Certified correlations of a spin-(½, 1) Heisenberg strip with two sites, three triangles and one square per cell

Each cell n ∈ ℤ has spins aₙ and bₙ of lengths ½ and 1 (ħ = 1), and

H = Σₙ [aₙ·bₙ + bₙ·aₙ₊₁ + aₙ·aₙ₊₁ + aₙ·aₙ₊₂ + bₙ·bₙ₊₁].

Bound the mean of O = aₙ·bₙ₊₁, averaged over n, in every ground state, and then other correlations.

Bounds, including those on probabilities, are rounded outwards (lower ones down, upper ones up). Widths and probabilities come from the printed bounds.

The spectrum of O runs from −1 to 0.5. A matrix-product state of bond dimension χ = 48 has energy at most U = −2.0361 per cell. A ground state of H is a trial state for H + tΣₙO, so if that operator's energy is at least L(t), then t⟨O⟩ ≥ L(t) − U.

For t = 1, that operator is the sum of the translates of

K = 0.25 a₁·b₁ + 0.5 a₂·b₂ + 0.25 a₃·b₃ + 0.2 b₁·a₂ + 0.8 b₂·a₃ + 0.5 a₁·a₂ + 0.5 a₂·a₃ + a₁·a₃ + 0.5 b₁·b₂ + 0.5 b₂·b₃ + 0.8 a₁·b₂ + 0.2 a₂·b₃.

The lowest sectors of K begin at −2.3634 for total spin ½, −2.336 for 3/2 and −1.732 for 5/2. So ⟨O⟩ ≥ (−2.364 + 2.0361)/1 ≥ −0.328.

Averaged over translations, any state's density matrix on the consecutive sites a₁, b₁, a₂, b₂, a₃, b₃, a₄, b₄, a₅ (written a₁…a₅) has equal marginals on its first and last seven spins. Minimizing the energy over all such matrices, at round values of t picked with hindsight from the optimization below, gives:

t | L(t) | ⟨O⟩
−2 | −2.848 | ≤ 0.406
−1 | −2.400 | ≤ 0.364
−0.5 | −2.243 | ≤ 0.414
0.5 | −2.120 | ≥ −0.168
1 | −2.227 | ≥ −0.191
2 | −2.992 | ≥ −0.478

With t optimized for each side, and shown rounded, the interval closes as follows. Each row rests on separate certificates, which are not printed. At infinite t, H drops out, which leaves a bound on O alone, such as an end of its spectrum. Widths are fractions of the operator's spectral range.

best cluster tried of each length, by L(0) | L(0) | best t (lower, upper) | ⟨O⟩ | width | time
a₁…a₃ | −2.75001 | 1.133, −∞ | −0.662 to 0.5 | 77% | 0.1 s
a₁…b₃ | −2.370 | 1.1038, −2.2 | −0.290 to 0.480 | 51% | 0.1 s
a₁…a₄ | −2.370 | 1.138, −1.654 | −0.277 to 0.441 | 48% | 0.2 s
a₁…b₄ | −2.370 | 1.146, −1.9 | −0.276 to 0.412 | 46% | 0.9 s
a₁…a₅ | −2.152 | 0.727, −0.91 | −0.131 to 0.362 | 33% | 4 s

Without any U, a₁…a₅ allows −1 to 0.5; with U = −1.368 (χ = 1), −0.803 to 0.5; with U = −1.725 (χ = 2), −0.499 to 0.5; with U = −1.871 (χ = 4), −0.335 to 0.487; with U = −1.987 (χ = 8), −0.196 to 0.411.

The same method bounds other means. The last two columns, from the density matrix that gives L(0) and from the trial state, are uncertified.

operator | spectral range | proved on a₁…a₅ | width | at L(0) | trial state
aₙ·bₙ | 1.5 | −0.504 to 0.146 | 43% | −0.139 | −0.174
aₙ·aₙ₊₁ | 1 | −0.287 to 0.046 | 33% | −0.072 | −0.120
aₙ·aₙ₊₂ | 1 | −0.500 to −0.115 | 39% | −0.423 | −0.305
bₙ·bₙ₊₁ | 3 | −1.501 to −1.017 | 16% | −1.377 | −1.264
aₙ·bₙ₊₁ | 1.5 | −0.131 to 0.362 | 33% | 0.124 | 0.181
bₙ·bₙ₊₂ | 3 | 0.071 to 1 | 31% | 0.828 | 0.535
aₙ·bₙ₊₂ | 1.5 | −0.300 to 0.277 | 38% | 0.042 | −0.026
aₙ·aₙ₊₃ | 1 | −0.224 to 0.25 | 47% | 0.112 | 0.094
bₙ·bₙ₊₃ | 3 | −1.526 to 0.330 | 62% | −1.258 | −0.351

These averages over n have consequences. The spins aₙ and bₙ add up to ½ with mean probability 23.6 to 67.0%. The spins bₙ and bₙ₊₁ are entangled for at least some n, as −1.017 < −1, the limit for separable states. The signs of ⟨aₙ·bₙ⟩, ⟨aₙ·aₙ₊₁⟩, ⟨aₙ·bₙ₊₁⟩, ⟨aₙ·bₙ₊₂⟩, ⟨aₙ·aₙ₊₃⟩ and ⟨bₙ·bₙ₊₃⟩ stay open.